The ground-state spin of Cr₉ as a strip of 7 edge-sharing triangles

All 9 sites are Cr³⁺ (s = 3/2). H = Σ J Sᵢ·Sⱼ over 15 bonds (model values, cm⁻¹):
J = 12 on 1–2, 2–3, 3–4, 4–5, 5–6, 6–7, 7–8, 8–9
J = 8 on 1–3, 2–4, 3–5, 4–6, 5–7, 6–8, 7–9
Without diagonalizing, which total spin from 1/2 to 27/2 has the least energy E(S)? M is the total Sᶻ.

Bounds are rounded outwards (lower ones down, upper ones up) unless marked “about”. Differences and the percentage come from the printed bounds.

Lieb–Mattis fails on the loop 1–2–3–1, with its 3 antiferromagnetic bonds. A best collinear state turns 2, 3, 6, 9 down and frustrates 2–3, 4–5, 5–7, 7–8, for an energy −342 + 2×99 = −144 and |M| = 3/2.

S(A) sums the spins on the sites A, and a ⊗ b → c gives the sizes of two spins and of their sum. In a coupled state Sᵢ acts as gᵢS(A) (projection theorem), with g = 1 at first. Joining A to B adds the energy K times the product S(A)·S(B), where K = Σ J gᵢgⱼ over the bonds between them:
  Align S(1,4) to 3: g = 1/2.
  Align S(6,9) to 3: g = 1/2.
  S(6,9) with S₇, 3 ⊗ 3/2 → 5/2: product (8.75 − 12 − 3.75)/2 = −3.5, K = 12×(1/2) + 8×(1/2) = 10, energy −35; g scales by (12 − 3.5)/8.75 = 34/35 and 1/35.
  S(1,4) with S₃, 3 ⊗ 3/2 → 5/2: product (8.75 − 12 − 3.75)/2 = −3.5, K = 8×(1/2) + 12×(1/2) = 10, energy −35; g scales by (12 − 3.5)/8.75 = 34/35 and 1/35.
  S(6,7,9) with S₈, 5/2 ⊗ 3/2 → 1: product (2 − 8.75 − 3.75)/2 = −5.25, K = 8×(17/35) + 12×(1/35) + 12×(17/35) = 352/35, energy −52.8; g scales by (8.75 − 5.25)/2 = 7/4 and −3/4.
  S(1,3,4) with S₂, 5/2 ⊗ 3/2 → 1: product (2 − 8.75 − 3.75)/2 = −5.25, K = 12×(17/35) + 12×(1/35) + 8×(17/35) = 352/35, energy −52.8; g scales by (8.75 − 5.25)/2 = 7/4 and −3/4.
  S(1,2,3,4) with S(6,7,8,9), 1 ⊗ 1 → 2: product (6 − 2 − 2)/2 = 1, K = 8×(17/20)×(17/20) = 5.78, energy 5.78; g scales by 1/2 and 1/2.
  S(1,2,3,4,6,7,8,9) with S₅, 2 ⊗ 3/2 → 1/2: product (0.75 − 6 − 3.75)/2 = −4.5, K = 2×8×(1/40) + 2×12×(17/40) = 10.6, energy −47.7.
So min E ≤ −2×35 − 2×52.8 + 5.78 − 47.7 = −217.52, with S = 1/2. A matrix-product state certifies E(1/2) ≤ −236.25. Any sector with a lower bound above that is out.

Split H − 38M into solvable pieces, whose minima add up to a lower bound. M′ is a piece's own M:
  4 S₁·S₂ − 8M′ is least at 3/2 ⊗ 3/2 → 1: 4×(−2.75) − 8×1 = −19; likewise S₈·S₉
  2 S₂·S₄ − 2M′ is least at 3/2 ⊗ 3/2 → 0: 2×(−3.75) − 2×0 = −7.5; likewise S₆·S₈
  3 S₄·S₆ − 3M′ is least at 3/2 ⊗ 3/2 → 0: 3×(−3.75) − 3×0 = −11.25
  S₂·S(1,4) − 3M′ is least at 3/2 ⊗ 3 → 5/2: −3.5 − 3×(5/2) = −11; likewise S₈·S(6,9)
  S₃·S(1,5) − 2.5M′ is least at 3/2 ⊗ 3 → 3/2: −6 − 2.5×(3/2) = −9.75; likewise S₇·S(5,9)
  3.5 S(1,2,3)² − 17.5M′ is least at spin 3/2: 3.5×3.75 − 17.5×(3/2) = −13.125; likewise S(7,8,9)²
  2.5 S(2,3,4)² − 7.5M′ is least at spin 1/2: 2.5×0.75 − 7.5×(1/2) = −1.875; likewise S(6,7,8)²
  3.5 S(3,4,5)² − 10.5M′ is least at spin 1/2: 3.5×0.75 − 10.5×(1/2) = −2.625; likewise S(5,6,7)²
  2.5 S(4,5,6)² − 12M′ is least at spin 3/2: 2.5×3.75 − 12×(3/2) = −8.625
Bonds in several pieces get their full J: 7 + 4 + 1 = 12 on 1–2; 7 + 1 = 8 on 1–3, 3–5; 7 + 5 = 12 on 2–3, 3–4, 4–5; 5 + 2 + 1 = 8 on 2–4; 5 + 3 = 8 on 4–6 (and bonds equivalent by symmetry). The pieces' fields total 17.5 + 8 + 3 + 2.5 = 31 on 1, 9; 17.5 + 8 + 7.5 + 3 + 2 = 38 on 2, 8; 17.5 + 10.5 + 7.5 + 2.5 = 38 on 3, 7; 12 + 10.5 + 7.5 + 2×3 + 2 = 38 on 4, 6; 12 + 2×10.5 + 2×2.5 = 38 on 5. The field missing on single spins costs at most 2×7×(3/2) = 21. Subtract the squares' s(s+1) terms, 241.875. The sum is −2×19 − 2×7.5 − 11.25 − 2×11 − 2×9.75 − 2×13.125 − 2×1.875 − 2×2.625 − 8.625 − 21 − 241.875 = −412.5, so at M = S, E(S) ≥ −412.5 + 38S. That reaches −236.25 at S ≈ 4.64, and excludes S ≥ 11/2.

A moment bound minimizes ⟨H⟩ requiring only ⟨O†O⟩ ≥ 0 for spin polynomials O of a given degree (at degree 3, scalars and vectors on connected sites), and that S² acts as S(S+1) in the moments used. Optimality adds two facts about a sector's lowest state: ⟨[H, Sᵢ·Sⱼ×Sₖ]⟩ = 0, and ⟨[O, [H, O]]⟩ ≥ 0 for O = Σ c Sᵢ·Sⱼ. Certified bounds on E(S) (costs are for S = 1/2), with a dash where one wasn't run:
S | multiplets | degree 1 (20 moments, <0.1 s) ≥ | degree 2 (366, 0.2 s) ≥ | + optimality (366, 0.5 s) ≥ | + degree 3 (1839, 5 s) ≥ | trial ≤
1/2 | 2400 | −297.05 | −241.30 | −240.56 | −237.27 | −236.25
3/2 | 4269 | −290.70 | −235.37 | −234.60 | −231.44 | −230.26
5/2 | 5256 | −279.03 | −223.04 | – | – | –
7/2 | 5300 | −261.42 | −204.04 | – | – | –
9/2 | 4600 | −238.36 | −178.91 | – | – | –
The spins not listed are already excluded.

Degree 1 removes none; degree 2 removes S = 3/2 to 9/2. E(1/2) is enclosed to 1.02 cm⁻¹ (0.43% of 236.25). So the ground state has S = 1/2, and not the collinear 3/2. The lowest level of another spin lies between −231.44 + 236.25 = 4.81 and −230.26 + 237.27 = 7.01 cm⁻¹ higher. In H − hM, no higher spin crosses before h = 4.81 cm⁻¹, about 5.2 T at g = 2 (0.9337 cm⁻¹ per tesla).

Uncertified, symmetrized ⟨Sᵢ·Sⱼ⟩ at S = 1/2 in the last relaxation (trial state in brackets), for one bond of each symmetry class: −2.87 (−2.86) on 1–2, −1.09 (−1.07) on 1–3, −0.61 (−0.60) on 2–3, −1.83 (−1.88) on 2–4, −1.60 (−1.57) on 3–4, −1.56 (−1.57) on 3–5, −1.27 (−1.26) on 4–5, −1.66 (−1.63) on 4–6.